Exactly solvable pieces for the spin-1 Heisenberg model on a modulated square lattice, J = (1, 1/2)

Spins 1 sit on an infinite square lattice with a periodic pattern of couplings. Its 2D cell has three sites (A1, A2, B), and A2(−1,0) is A2 shifted by (−1,0) cells. Each cell's six bonds form two symmetry classes:
class 1, J₁ = 1: A1–A2, A1–A2(−1,0) (making chains)
class 2, J₂ = 1/2: A1–B(0,1), A1–B(−1,1), A2–B, A2–B(1,0) (making one-dimensional strands)
H = Σ J Sᵢ·Sⱼ counts each bond once, with ħ = 1. Bound the ground-state energy per site, e.

Decimal bounds are rounded outwards (lower ones down, upper ones up). Gaps and percentages come from the printed numbers.

Let cₖ be the mean of ⟨S·S⟩ over class k. The classes have 2/3 and 4/3 bonds per site, so e = (2/3)c₁ + (2/3)c₂. An operator inequality on a small piece, averaged over its symmetry copies, constrains c₁ and c₂ in any state. Minimizing e under such constraints gives a lower bound. A piece's sites are numbered as listed, and a sum of spins shares its letter with its quantum number.

Single bonds allow −2 ≤ c₁, c₂ ≤ 1, so e ≥ −8/3, with the optimum c = (−2, −2).

Stars.
(a) On the four-arm star {A1, A2, A2(−1,0), B(0,1), B(−1,1)}, K = S₂+S₃+S₄+S₅ and T = S₁+K give S₁·K = (1/2)T(T+1) − (1/2)K(K+1) − 1, with minimum −5 at (K, T) = (4, 3) (next −4 at (3, 2), then −3 at (2, 1)). Its bonds 1–2, 1–3 (class 1) and 1–4, 1–5 (class 2) give 2c₁ + 2c₂ ≥ −5, which the last optimum's −8 violates.
By (a), e = (1/3)(2c₁ + 2c₂) ≥ −5/3, now at c = (−5/4, −5/4).

Complete multipartite pieces.
(b) On the square {A1, B, A2, A2(−1,0)} (opposite corners first), K = S₁+S₂, L = S₃+S₄ and T = K+L give K·L = (1/2)T(T+1) − (1/2)L(L+1) − (1/2)K(K+1), with minimum −6 at (K, L, T) = (2, 2, 0) (next −5 at (2, 2, 1)). Its bonds 1–3, 1–4 (class 1) and 2–3, 2–4 (class 2) give 2c₁ + 2c₂ ≥ −6, which the last optimum's −5 satisfies.
They gain nothing, as c = (−5/4, −5/4) still satisfies both inequalities kept for these pieces. The other is 4c₂ ≥ −6, from equal weights on the square {A1, A2(−1,1), B(0,1), B(−1,1)} (opposite corners first).

Trial states give upper bounds.
Put A2 down and A1 and B up, reversing with each step along the second axis. Then 2 of 2 and 4 of 4 bonds are antiparallel, so c = (−1, −1) and e ≤ −4/3 < −1.3333.
On each antiparallel bond, with i up and j down, now apply exp(−2iθ SˣᵢSʸⱼ), and write s = sin θ, u = cos θ. These gates commute, and a partner of spin S shortens a site's mean spin by u^(2S). Summing 2S over a site's partners gives m = 8. With g = uᵐ⁻¹, a gated bond's ⟨S·S⟩ is multiplied by gᵢgⱼ + s(gᵢ + gⱼ):
  c₁ = −u¹⁴ − 2su⁷
  c₂ = −u¹⁴ − 2su⁷
At s = 0.13, c ≈ (−1.13247, −1.13247) and e ≤ −1.5099.

Each row keeps the pieces above it, except in the last column. Gaps run from the exact fractions above to the −1.5099 of the gated state, relative to its magnitude.
pieces added | inequalities kept for these pieces (the strongest for each left side) | e ≥ | gap | e ≥ from these and single bonds
single bonds | 4 | −2.6667 | 77% | −2.6667
stars | 5 | −1.6667 | 10% | −1.6667
complete multipartite pieces | 2 | −1.6667 | 10% | −2.0000
The last column also rests on:
  for complete multipartite pieces, e = (1/3)(2c₁ + 2c₂) ≥ −2
Of the inequalities kept in all rows together, four aren't printed above, as no bound in the table needs them.

So −1.6667 ≤ e ≤ −1.5099. With e ≤ −1.5099, single bonds and the lettered inequalities force c₁ ≤ −0.264; c₂ ≤ −0.264.

Varying J₂ alone also uses:
  2c₁ ≥ −3, from equal weights on the two-arm star {A1, A2, A2(−1,0)}
  4c₂ ≥ −5, from equal weights on the four-arm star {B, A2, A1(0,−1), A2(−1,0), A1(1,−1)}
The bound is then a broken line:
J₂ | optimal c | e ≥
0 to 1/2 | (−3/2, −1) | −1 − (4/3)J₂
1/2 to 2 | (−5/4, −5/4) | −5/6 − (5/3)J₂